Ground-state bootstrap of a Kerr oscillator with two-photon driving

A bosonic mode a has, with no cut-off on the number of quanta,
  H = a†²a² + 2a†a − (a†² + a²) + 0.1(a†³a + a†a³).
Bound its lowest eigenvalue E₀ on both sides.

Bounds, including derived ones, are rounded outwards (lower ones down, upper ones up). Widths and growth factors come from the printed numbers, and keep two significant digits.

Means are taken in a ground state, averaged over a → −a and complex conjugation, so they are real. The equation of motion is
  [a, H] = 0.3a†²a + 2a†a² + 0.1a³ − 2a† + 2a
For y(m, n) = ⟨a†ᵐaⁿ⟩, stationarity is the recursion
  0.1(m − 3n) y(m + 2, n) + 2(m − n) y(m + 1, n + 1) + 0.1(3m − n) y(m, n + 2) − 0.1n(3n − 23) y(m + 1, n − 1) + (m − n)(m + n + 1) y(m, n) + 0.1m(3m − 23) y(m − 1, n + 1) − 0.1n(n − 1)(n − 12) y(m, n − 2) + 0.1m(m − 1)(m − 12) y(m − 2, n) = 0
Some of its first cases, as ⟨[O, H]⟩ = 0, are
  O = a²: 0.2⟨a⁴⟩ + 4⟨a†a³⟩ + 0.6⟨a†²a²⟩ + 6⟨a²⟩ − 3.4⟨a†a⟩ − 2 = 0
  O = a†a³: 4⟨a†²a⁴⟩ + 0.8⟨a†³a³⟩ + 2⟨a⁴⟩ + 10⟨a†a³⟩ − 4.2⟨a†²a²⟩ − 5.4⟨a†a⟩ = 0
  O = a⁴: 0.4⟨a⁶⟩ + 8⟨a†a⁵⟩ + 1.2⟨a†²a⁴⟩ + 20⟨a⁴⟩ − 4.4⟨a†a³⟩ − 9.6⟨a²⟩ = 0
  O = a†a⁵: 0.2⟨a†a⁷⟩ + 8⟨a†²a⁶⟩ + 1.4⟨a†³a⁵⟩ + 2⟨a⁶⟩ + 28⟨a†a⁵⟩ − 4⟨a†²a⁴⟩ − 14⟨a†a³⟩ = 0
No operator lowers the ground energy, so ⟨O†[H, O]⟩ ≥ 0:
  O = a: −0.4⟨a†a³⟩ − 2⟨a†²a²⟩ + 2⟨a²⟩ − 2⟨a†a⟩ ≥ 0
  O = a†: 0.4⟨a†a³⟩ + 2⟨a†²a²⟩ − 1.4⟨a²⟩ + 6⟨a†a⟩ + 2 ≥ 0
  O = a†a: −0.4⟨a†a³⟩ + 4⟨a²⟩ ≥ 0
  O = a²: −0.8⟨a†²a⁴⟩ − 4⟨a†³a³⟩ + 3.4⟨a†a³⟩ − 6⟨a†²a²⟩ + 2⟨a²⟩ ≥ 0
  O = a†²: 0.8⟨a†²a⁴⟩ + 4⟨a†³a³⟩ + 0.6⟨a†a³⟩ + 30⟨a†²a²⟩ − 5.2⟨a²⟩ + 48⟨a†a⟩ + 12 ≥ 0

For a short certificate, H equals −0.36 + Σ v†Gv, where the positive pivots of G's Gaussian elimination show that it is a sum of squares:
  v = (a², a†a, 1), G = [0.9865, 0.1, −0.382; 0.1, 0.0135, −0.03975; −0.382, −0.03975, 0.154], pivots ≈ 0.99, 0.0034, 0.0058
    v†Gv = 0.1(a†³a + a†a³) + a†²a² − 0.382(a†² + a²) − 0.066a†a + 0.154
  v = (a, a†), G = [1.86, −0.618; −0.618, 0.206], pivots ≈ 1.9, 6.6×10⁻⁴
    v†Gv = −0.618(a†² + a²) + 2.066a†a + 0.206
So E₀ ≥ −0.36.

By themselves, squares O†O with O above degree 2 add nothing, since their leading terms can't cancel. They count in the rows that impose both ⟨O†O⟩ ≥ 0 and ⟨O†[H, O]⟩ ≥ 0. The table has the least and greatest ⟨H⟩ that the constraints allow, for all O up to a degree, from exactly checked semidefinite duals. The width between them is relative to 0.336, the best upper bound's gain over the best coherent state, whose energy is about 0.

constraints | free moments | lower | upper | width | seconds
squares only | 5 | −0.353 | none | — | 0.02
both, degree 2 | 6 | −0.353 | −0.271 | 0.24 | 0.03
both, degree 3 | 8 | −0.3359413 | −0.335869 | 2.2×10⁻⁴ | 0.06
both, degree 4 | 10 | −0.335938533 | −0.335938532 | 3.0×10⁻⁹ | 0.08

A trial state with 70 oscillator states gives E₀ ≤ −0.335938532. With constraints left out at degree 3, each bound's distance from the opposite end of the best interval, [−0.335938533, −0.335938532], grows by the factor in brackets:

restriction | lower | upper
O above degree 2 only annihilates | −0.3450 (×3300) | −0.276 (×860)
O above degree 2 has at most one creation operator | −0.3390 (×1100) | −0.276 (×860)
⟨O†[H, O]⟩ ≥ 0 only to degree 2, stationarity kept | −0.3359413 (×1.0) | −0.277 (×850)
⟨O†O⟩ only to degree 2 | −0.348 (×4400) | −0.3335 (×35)

With ⟨H⟩ at most the trial state's energy, the constraints bound other means, beside uncertified values.

mean of | certified at degree 3 | an optimum with squares only
a†a | [0.11080, 0.11083] | 0.12
a†²a² | [0.11909, 0.11911] | 0.14
a†² + a² | [0.68720, 0.68726] | 0.75

The vacuum gives E₀ ≤ 0. On the Fock states |0⟩, |2⟩, |4⟩,
  H = [0, −√2, 0; −√2, 6, −1.6√3; 0, −1.6√3, 20],
and the vector (1, 0.24, 0.03) gives E₀ ≤ −0.33550. The ratio ⟨a†²a²⟩/⟨a†a⟩² is in [9.6952, 9.7022], so the quanta are bunched. The variance of i(a† − a) is in [0.5343, 0.5345], below the vacuum's 1.